Ising network of six spins with a mode that reaches two spins

With Pauli matrices X, Y, Z, and no cut-off on the quanta, whose energy is the unit,
H = h + a†a + gV(a + a†), g = 0.5,
h = 0.5(Z₁ + Z₂ + Z₃ + Z₄ + Z₅ + Z₆) + Z₁Z₂ + Z₁Z₃ + Z₂Z₃ + Z₂Z₄ + Z₂Z₅ + Z₂Z₆ + Z₃Z₄ + Z₃Z₆ + Z₄Z₅,
V = X₂ + X₅.
Enclose the lowest energy E.

Bounds, which may include a small safety margin, are rounded outwards (lower ones down, upper ones up). Gaps come from the printed numbers.

h has the lowest level −6.000. With |A|² = A†A, dropping |a + gV|² leaves h − 0.25V² ≥ −6.619, where
V² = 2 + 2X₂X₅.
The bound ignores the commutators
C = [h, V] = i(Y₂ + Y₅) + 2i(Z₁Y₂ + Y₂Z₃ + Y₂Z₄ + Y₂Z₅ + Z₂Y₅ + Y₂Z₆ + Z₄Y₅),
D = [V, C] = −2(Z₂ + Z₅) − 4(Z₁Z₂ + Z₂Z₃ + Z₂Z₄ + Z₂Z₆ + Z₄Z₅) + 8(Y₂Y₅ − Z₂Z₅),
C†C = 30 + 4(Z₁ + Z₂ + Z₃ + Z₅ + Z₆) + 8Z₄ + 8(Z₁Z₃ + Z₁Z₄ + Z₁Z₅ + Z₁Z₆ + Z₂Z₄ + X₂X₅ + Z₃Z₄ + Z₃Z₅ + Z₃Z₆ + Z₄Z₅ + Z₄Z₆ + Z₅Z₆) + 10Y₂Y₅ + 4(Z₁Y₂Y₅ + Y₂Z₃Y₅ + Y₂Y₅Z₆) + 8Y₂Z₄Y₅ + 8(Z₁Y₂Z₄Y₅ + Y₂Z₃Z₄Y₅ + Y₂Z₄Y₅Z₆).

Eigenstates have ⟨[H, Va]⟩ = ⟨(C − V)a − gV²⟩ = 0. Adding cg times this and its adjoint turns the square into |a + g(1 − c)V − gcC|², and leaves h − g²[(1 + c²)V² − c(1 − c)D + c²C†C]. Its lowest level, a lower bound on E for any c, is at least −6.462 at c = 0.05, −6.368 at 0.1, −6.335 at 0.15, −6.361 at 0.2 and −6.448 at 0.25 (near the best of eleven values tried, 20 ms in all). For c = 0.15 the operator is
h − 0.255625V² + 0.031875D − 0.005625C†C = −0.68 + 0.4775(Z₁ + Z₃ + Z₆) + 0.41375(Z₂ + Z₅) + 0.455Z₄ + 0.8725(Z₁Z₂ + Z₂Z₃ + Z₂Z₆) + 0.955(Z₁Z₃ + Z₃Z₄ + Z₃Z₆) − 0.045(Z₁Z₄ + Z₁Z₅ + Z₁Z₆ + Z₃Z₅ + Z₄Z₆ + Z₅Z₆) + 0.8275(Z₂Z₄ + Z₄Z₅) − 0.55625X₂X₅ + 0.19875Y₂Y₅ + 0.745Z₂Z₅ − 0.0225(Z₁Y₂Y₅ + Y₂Z₃Y₅ + Y₂Y₅Z₆) − 0.045Y₂Z₄Y₅ − 0.045(Z₁Y₂Z₄Y₅ + Y₂Z₃Z₄Y₅ + Y₂Z₄Y₅Z₆).

The adiabatic bound works with the coordinate q = (a + a†)/2 instead. The zero-point energy of an oscillator of frequency κ gives a†a ≥ (1 − κ²)q² − (1 − κ)/2, and what is left can be minimized at each q. The lowest level of h + qV is concave in q, so it lies above its chords, and its slope is at most 2 in size. At q = 0, ±0.2, …, ±1.2 it is at least −6.001, −6.048, −6.181, −6.381, −6.628, −6.91, −7.216. With κ = 0.4 the worst piece is −5.64 − 1.235q + 0.84q² − 0.3, at q ≈ 0.735, so E ≥ −6.394. A finer and wider grid gives −6.391 at κ = 0.4, and a coherent state at q = 0.5 gives E ≤ −6.023.

Ritz gives −6.167 with 1 quantum, −6.212 with 2, −6.22870 with 4 and −6.2293219 with 8. From below, E ≥ x if every 64×64 pivot Fₙ = h + n − x − (n + 1)g²VFₙ₊₁⁻¹V is positive, where a completed square shows Fₙ ≥ n/2 for large n. With that and Ritz at 17 quanta, E is in [−6.2293221, −6.2293220] (80 ms). Relative to the shift from h's level (≈ 0.229) the gaps are 170% (square), 46% (commutator) and 71% (adiabatic).

uncertified means | h | V² | D | C†C
lowest level at c = 0 | −5.89 | 2.89 | 15.16 | 31.42
at c = 0.15 | −5.94 | 2.69 | 14.50 | 30.32
Ritz state, with ⟨a†a⟩ ≈ 0.20 | −5.80 | 2.55 | 11.34 | 26.44

As g varies, with the lower bounds on the left:
g | square | commutator (c) | adiabatic (κ) | E | coherent state
0.125 | −6.032 | −6.018 (0.15) | −6.021 (0.96) | [−6.011, −6.010] | −5.999
0.25 | −6.133 | −6.073 (0.15) | −6.080 (0.85) | [−6.045, −6.044] | −5.999
0.375 | −6.321 | −6.174 (0.15) | −6.192 (0.65) | [−6.111, −6.110] | −5.999
0.5 | −6.619 | −6.335 (0.15) | −6.391 (0.4) | [−6.230, −6.229] | −6.023
0.75 | −7.631 | −7.002 (0.1) | −7.264 (0.15) | [−6.870, −6.869] | −6.795
1 | −9.237 | −8.526 (0.05) | −8.818 (0.05) | [−8.352, −8.351] | −8.332